# Superexchange as a rigorous lower bound: 7 electrons in 6 orbitals of Co(OH)₂ with its O4–H5 bond stretched to 1.75 Å

Co(OH)₂, linear at the metal, with its O4–H5 bond stretched from 0.96 to 1.75 Å. It lies in the xy plane. We keep 7 electrons in 6 atom-centred combinations of ROHF/def2-SVP orbitals of the quartet, and freeze the other 38. They are 1 = p(O4→H5), 2 = s(H5), 3 = p(O4), 4 = dxz(Co), 5 = dyz(Co), 6 = dx²−y²(Co). Only the Coulomb integrals (pp|qq) and the larger exchange integrals (pq|pq) are kept, and the mean field of the others is included in h.

H = Σ h_pq E_pq + ½ Σ (pq|rs) (E_pq E_rs − δ_qr E_ps), where E_pq = a†_p↑ a_q↑ + a†_p↓ a_q↓. It is defined by these rounded integrals, in units of 5 millihartree, with h_pq = h_qp and (pq|rs) = (qp|rs) = (rs|pq). Any others are zero.
h11 = −624, h22 = −375, h33 = −627, h44 = −698, h55 = −707, h66 = −686, h12 = −23, h13 = 5, h16 = −6, h23 = 4, h26 = −1, h36 = 11
(11|11) = 158, (11|22) = 66, (11|33) = 135, (11|44) = 57, (11|55) = 60, (11|66) = 58, (22|22) = 133, (22|33) = 57, (22|44) = 34, (22|55) = 35, (22|66) = 34, (33|33) = 146, (33|44) = 60, (33|55) = 63, (33|66) = 61, (44|44) = 197, (44|55) = 180, (44|66) = 173, (55|55) = 194, (55|66) = 175, (66|66) = 181
(13|13) = 8, (45|45) = 8, (46|46) = 8, (56|56) = 7

Proved bounds are rounded outwards, and the gaps between them come from the printed numbers. Means, estimates and other approximate numbers below are rounded one at a time, so a list of them can miss its exact total in the last digit, and one that shows as zero may just be small. The bounds and gains that are used to compare choices come from unrounded coefficients, so a proof with rounded ones can differ from them. Choices that are combined are tuned again together, so their gains do not simply add.

The aim is to bound the lowest energy E of 7 electrons from below, starting from the limit of weak hopping. Write n_p = E_pp, T_pq = E_pq + E_qp and S_p for the spin in orbital p, with numbers in place of subscripts, as in T12.

## Charges, spins and hops

An exchange integral K = (pq|pq) contributes −2K S_p·S_q − ½ K n_p n_q, and also moves a pair between the occupations (n_p, n_q) = (2, 0) and (0, 2) with the amplitude K. Adding K to the energy of each of those two makes that pair hopping a square. Dropping these squares leaves
H ≥ D − 23 T12 + 5 T13 − 6 T16 + 4 T23 − T26 + 11 T36 − 16 S1·S3 − 16 S4·S5 − 16 S4·S6 − 14 S5·S6,
where D depends only on the occupations. It is Σ h_pp n_p, plus (pp|pp) for each doubly occupied orbital, plus ((pp|qq) − ½ K) n_p n_q for each p < q, less K where they hold (2, 0) or (0, 2).

Writing the occupations of orbitals 1 to 6 in a row, D is lowest for 112111, where it is −2593.5. If the hops t T_pq between two singly occupied orbitals lead to occupations that are higher by Δ and Δ′, second-order perturbation theory lowers their singlet by J ≈ 2t²/Δ + 2t²/Δ′. That is Anderson's superexchange, which is an estimate and not a bound.

| hop | t | rise in D | estimated J |
| --- | --- | --- | --- |
| T12 | −23 | 63 (to 202111), 88 (to 022111) | 28.82 |
| T13 | 5 | 15 (to 211111) | none |
| T16 | −6 | 110.5 (to 212110), 104.5 (to 012112) | 1.34 |
| T23 | 4 | 93 (to 121111) | none |
| T26 | −1 | 138.5 (to 122110), 107.5 (to 102112) | 0.03 |
| T36 | 11 | 97.5 (to 111112) | none |

## A trial state

H is small enough to diagonalize numerically, so we use the ground state to choose the total spin and up to six ways to pair the spins. Start from a spin state Φ with the occupations 112111, creating the electrons in the order of their orbitals. A bracket [pq] means that the spins of p and q are ↑↓ − ↓↑, and any other lone spin is up. Then mix in the hops, with amplitudes that are tuned between 0 and twice the estimate −t/Δ, and rounded:
Φ = [12]
X = 0.31 E12 + 0.22 E21 − 0.11 E13 + 0.04 E16 + 0.05 E61 − 0.04 E23 + 0.01 E62 − 0.12 E63
ψ = (1 + X + X²/2) Φ
Summing exactly over its determinants gives, for the main couplings and hops,
⟨S1·S2⟩ ≈ −0.61, ⟨S4·S5⟩ ≈ 0.25, ⟨S4·S6⟩ ≈ 0.25, ⟨S5·S6⟩ ≈ 0.25
⟨T12⟩ ≈ 1.51, ⟨T16⟩ ≈ 0.09, ⟨T36⟩ ≈ −0.21
The hops contribute −38.038 to its energy and the rest of H −2590.115, both rounded up, so E ≤ −2628.15.

## Completing the square on each hop

When orbitals p and q hold two electrons, T_pq connects only their singlet |s⟩ to |20⟩ and |02⟩, each with the amplitude √2. For any α, α′ > 0 take the vectors x = α|20⟩ + √2 t|s⟩ and y = α′|02⟩ + √2 t|s⟩. The nonnegative operator xx†/α + yy†/α′ is then that part of t T_pq, plus α|20⟩⟨20| + α′|02⟩⟨02| + J|s⟩⟨s|. When they hold one or three electrons, T_pq has the eigenvalues ±1, so t T_pq + |t| ≥ 0. Altogether,
t T_pq ≥ −F(n_p, n_q) − J |s⟩⟨s|, with J = 2t²/α + 2t²/α′,
where F(2, 0) = α, F(0, 2) = α′, F = |t| when n_p + n_q is odd, and F = 0 otherwise. On singly occupied orbitals |s⟩⟨s| = ¼ − S_p·S_q.

A larger α gives a smaller J, but it is taken from the energy of the ionic occupations, which mustn't sink below the rest. So α can be about Δ, less |t| for each other hop that the transfer leaves with an odd number of electrons, plus the spin energy that the transfer destroys. Occupations with two transfers limit the sum of two α, and at a fixed sum, Σ t²/α is least with each α in proportion to |t|. These values were tuned numerically, and each J is rounded up. To allow for rounding, the tuning for a proof keeps 1.5 millihartree to spare on all the occupations but those of Φ.

| hop | Σ of the sizes of the other hops at its ends | α | α′ | J |
| --- | --- | --- | --- | --- |
| T12 | 16 | 73 | 112 | 23.94 |
| T13 | 44 | 3.6 | 1.8 | 41.67 |
| T16 | 40 | 11 | 25 | 9.43 |
| T23 | 40 | 50 | 15 | 2.78 |
| T26 | 44 | 10 | 29 | 0.27 |
| T36 | 16 | 18 | 128 | 15.34 |

A hop that has an odd number of electrons in 112111 itself would lose a whole |t| there. But its two values of F need only have a product of at least t², so tune those too:
T13: F(2, 1) = 4.1 and F(1, 2) = 6.1
T23: F(2, 1) = 52 and F(1, 2) = 0.31
T36: F(1, 2) = 41 and F(2, 1) = 2.96

Now H is at least D − Σ F plus spin terms. These are −J/4 for each hop whose orbitals are both singly occupied, and the Heisenberg model
23.94 S1·S2 + 25.67 S1·S3 + 9.43 S1·S6 + 2.78 S2·S3 + 0.27 S2·S6 + 15.34 S3·S6 − 16 S4·S5 − 16 S4·S6 − 14 S5·S6

## Bounding the spins

In 112111 only orbitals 1, 2, 4, 5 and 6 have spins, so concentrate on the couplings among those, and bound each of the others by itself. Each S_p·S_q lies between −¾ and ¼, which gives about −36.73. But a spin can't satisfy all its couplings at once, so split the model into clusters and bound each whole. Three spins with the couplings a, b and c have their lowest doublet at −(a + b + c)/4 − ½ √(a² + b² + c² − ab − bc − ca), because adding (a + b + c)/4 leaves an operator whose square is constant on doublets. The formula for three spins also gives the lowest singlet of four spins, with a, b, c = J12 + J34, J13 + J24, J14 + J23 in terms of their couplings. Every level of four spins that isn't a singlet appears among the four states with one spin down.

The α were tuned for the cluster 1246, which came from an earlier search like the one below, but with the estimated J. Now search again with the tuned J, among the four connected sets of four spins.

| cluster of spins | its couplings, bounded separately | their mean in ψ | their lowest eigenvalue |
| --- | --- | --- | --- |
| 1246 | −29.23 | −18.52 | −22.62 |
| 1256 | −28.73 | −18.03 | −22.13 |
| 1456 | −18.57 | −11.41 | −16.18 |
| 2456 | −11.70 | −11.40 | −11.61 |

The cluster 1246 gains the most. The table has at most the nine best, and only those are tried below. Clusters that overlap must share the couplings that they have in common, and the best shares are found numerically.
A further cluster would now gain: 1256, 0.05; 1456, 0.03; 2456, 0.03. That is too little, so stop there.

- 23.94 S1·S2 + 9.43 S1·S6 + 0.27 S2·S6 − 16 S4·S6 has a, b, c = 7.94, 0.27, 9.43, so the lowest singlet is near −8.67, the lowest state with one spin down near −22.62 and the state with all spins up near 4.41. It is at least −22.63.
- −16 S4·S5 ≥ −4
- −14 S5·S6 ≥ −3.5

These add up to −30.13, and the lowest eigenvalue of their sum is about −30.05 (computed). With −J/4 for each hop between lone spins, summed and rounded down, the spin terms in 112111 are at least −30.13 − 8.41 = −38.54.

## Checking the occupations

An empty or doubly occupied orbital has no spin, so it drops out of its clusters, and what is left of each is bounded in the same way, rounding down. What remains is a classical problem: to find the lowest total among the 126 ways to occupy the orbitals. The closest contenders are these.

| occupations | D − D(112111) | Σ F | spin terms, at least | total |
| --- | --- | --- | --- | --- |
| 112111 | 0 | 9.37 | −38.54 | −47.91 |
| 112120 | 8.5 | 31.41 | −23.95 | −46.86 |
| 211111 | 15 | 33.1 | −29.84 | −47.94 |
| 211102 | 24.5 | 69.1 | −2.79 | −47.39 |
| 202111 | 63 | 97.96 | −11.5 | −46.46 |
| 022111 | 88 | 123.76 | −11.5 | −47.26 |
| 121111 | 93 | 76 | −64.38 | −47.38 |
| 121102 | 103.5 | 122 | −29.68 | −48.18 |
| 210112 | 116.5 | 159.6 | −4 | −47.1 |
| 220102 | 134.5 | 181.6 | 0 | −47.1 |

The other 116 have totals of at least −46.3. Hence E ≥ −2593.5 − 48.18 = −2641.68.

The lower bound is at most 13.53 below the upper bound. Evaluating each nonnegative part in ψ shows where that slack lies.

| part | slack |
| --- | --- |
| the squares for T12 | 0.38 |
| the squares for T16 | 2.57 |
| the squares for T36 | 1.10 |
| the squares for the weaker hops | 7.19 |
| the squares for pair hopping | 0.47 |
| the bounds on the spin terms | 0.79 |
| occupations whose total isn't the lowest | 1.03 |

## Letting α depend on the other orbitals

A transfer can cost much less once other electrons have moved, and a single α has to respect the cheapest case. The least rise in D for each of the main hops between lone spins, first from 112111 and then from any occupations with one electron at each of its ends, is: T12, 63 and −46; T16, 104.5 and −276; T26, 107.5 and −152.

The other orbitals' occupations commute with T_pq, so its squares may depend on them. When they differ from those in 112111, use other values β and β′ in place of α and α′. The singlet then costs 2t²/β + 2t²/β′, and any excess over J, rounded up, becomes F(1, 1).

With everything optimized again and nothing rounded, the bound would be about −2640.88 without any β. From there, using β for one hop would gain (computed, not proved): T12, 0.01; T16, 0.00; T26, 0.00. Doing it for all of these would gain 0.03. That is too little of the gap of 13.53 to be worth a second proof.

## Result

So −2641.68 ≤ E ≤ −2628.15 is proved for this Hamiltonian. The window is 13.53 wide (about 68 millihartree). Diagonalizing in floating point gives E ≈ −2628.21, which isn't part of the proof.